A particle in a polyomino of 14 squares

· A B C ·
· · D E F
· G H I J
K L M · ·
N · · · ·

A to N are unit squares. Bound the lowest eigenvalue λ of the continuum −∇² in the lettered region, with ψ = 0 on its walls. Which shared edges matter most to the lower bound?

Bounds are rounded outwards (lower ones down, upper ones up). Gaps and losses come from the printed bounds.

Enlarging the region lowers λ, so the enclosing 5×5 box gives λ ≥ π²(1/25 + 1/25) ≥ 0.7895. Rounding it into a disc of the same area 14 also lowers it (Faber–Krahn), so λ ≥ 2.4048²π/14 ≥ 1.297. Along a wall-to-wall chord of length ℓ, the kinetic energy is at least π²/ℓ² per unit probability. Summed over the axis-parallel chords through a point, 1/ℓ² is 1/16 + 1/16 = 1/8 in H; 1/16 + 1/9 = 25/144 in B, D, I and M; 1/9 + 1/9 = 2/9 in C and E; 1/16 + 1/4 = 5/16 in G and J; 1/9 + 1/4 = 13/36 in F, K and L; 1/9 + 1 = 10/9 in A; and no less in N. So λ ≥ π²/8 ≥ 1.233.

The inscribed 2×3 rectangle BCDEHI gives λ ≤ 13π²/36 ≤ 3.565. A better trial state mixes the normalized ground states of three rectangles, each extended by zero: u₁ on BCDEHI (2×3, level 3.565), u₂ on DEFHIJ (3×2, level 3.565) and u₃ on GHLM (2×2, level 4.935). Where they overlap, (∫uᵢuⱼ, ∫∇uᵢ·∇uⱼ) is (0.656, 1.44) for u₁u₂; (0.0593, −0.353) for u₁u₃ and u₂u₃. These are rounded to the safe side, and ψ = 2u₁ + 2u₂ + u₃ has ∫ψ² ≥ 14.7224 and ∫|∇ψ|² ≤ 42.151, so λ ≤ 2.864.

Hersch's method gives each shared edge its own number p, and adds p∫ψ² over that edge to the energy on one side and −p∫ψ² on the other, which changes nothing in total. Each square then separates into intervals with these Robin coefficients at their ends (∞ at walls), and λ is at least the lowest square's level. The table gives each interval's two coefficients and its ground state, with rounded constants and coordinates measured within the square, and adds up the exact levels, each rounded down.

square | x ends: ground state | y ends: ground state | level ≥
A | (∞, −2.7): sinh(2.67x) | (∞, ∞): sin(πy) | −7.153 + 9.869 = 2.716
B | (2.7, −0.3): sin(0.927x + 0.33) | (−0.5, ∞): sin(1.17(1−y)) | 0.859 + 1.358 = 2.217
C | (0.3, ∞): sin(1.74(1−x)) | (−1.2, ∞): sinh(0.790(1−y)) | 3.032 − 0.625 = 2.407
D | (∞, −0.2): sin(1.43x) | (−0.2, 0.5): cos(0.426y + 0.44) | 2.050 + 0.181 = 2.231
E | (0.2, 1.3): cos(1.07x − 0.19) | (0.2, 1.2): cos(1.04y − 0.19) | 1.140 + 1.090 = 2.230
F | (−1.3, ∞): sinh(0.978(1−x)) | (0.4, ∞): sin(1.79(1−y)) | −0.956 + 3.206 = 2.250
G | (∞, −1.2): sinh(0.790x) | (0.2, ∞): sin(1.69(1−y)) | −0.625 + 2.851 = 2.226
H | (1.2, 0.2): cos(1.04x − 0.85) | (1.3, 0.2): cos(1.07y − 0.88) | 1.090 + 1.140 = 2.230
I | (−0.2, 0.7): cos(0.555x + 0.35) | (∞, −0.2): sin(1.43y) | 0.307 + 2.050 = 2.357
J | (−0.7, ∞): sin(0.921(1−x)) | (∞, −0.4): sin(1.26y) | 0.847 + 1.598 = 2.445
K | (∞, −1.9): sinh(1.80x) | (2.7, ∞): sin(2.41(1−y)) | −3.236 + 5.819 = 2.583
L | (1.9, −0.5): sin(0.552x + 0.28) | (∞, −0.2): sin(1.43y) | 0.304 + 2.050 = 2.354
M | (0.5, ∞): sin(1.84(1−x)) | (∞, −1.3): sinh(0.978y) | 3.373 − 0.956 = 2.417
N | (∞, ∞): sin(πx) | (∞, −2.7): sinh(2.67y) | 9.869 − 7.153 = 2.716

Hence λ ≥ 2.217, set by B. Subdividing tightens this. Each row below uses the optimal p on its grid for the lower bound, and Rayleigh–Ritz with piecewise biquadratic functions for the upper one. Graded parts grow as 1:3:5:… from both ends.

parts per side | numbers p | functions | lower | upper | gap/upper | time
1 | 17 | 35 | 2.273 | 2.570 | 12% | 5 ms
2 equal | 90 | 181 | 2.396 | 2.541 | 5.7% | 20 ms
4 equal | 404 | 809 | 2.464 | 2.530 | 2.6% | 50 ms
8 equal | 1704 | 3409 | 2.497 | 2.526 | 1.1% | 0.2 s
8 graded | 1704 | 3409 | 2.507 | 2.524 | 0.67% | 0.1 s
16 graded | 6992 | 13985 | 2.5183 | 2.5228 | 0.18% | 0.9 s

The certificate's 2.217 closes 75% of the gap between Faber–Krahn's 1.297 and the upper bound 2.5228.

The undivided squares give 2.273 with optimal p. Here one edge at a time is held at p = 0, a plain Neumann cut, and the others are re-optimized.

edge | size of its best p | λ ≥ | loss
E–F | 1.29 | 1.998 | 0.275
C–E | 1.24 | 2.000 | 0.273
H–M | 1.33 | 2.087 | 0.186
G–H | 1.22 | 2.101 | 0.172
A–B | 2.78 | 2.200 | 0.073
I–J | 0.77 | 2.218 | 0.055
E–I | 0.25 | 2.239 | 0.034
B–D | 0.48 | 2.240 | 0.033
K–L | 1.99 | 2.245 | 0.028
D–E | 0.17 | 2.255 | 0.018
H–I | 0.21 | 2.257 | 0.016
D–H | 0.20 | 2.258 | 0.015
F–J | 0.39 | 2.261 | 0.012
L–M | 0.47 | 2.263 | 0.010

No other edge costs more than the last row. The largest p, 2.78 at A–B (tied with one other), isn't the most needed: its two squares hold 4.6% of the best trial state, and those of E–F hold 36%.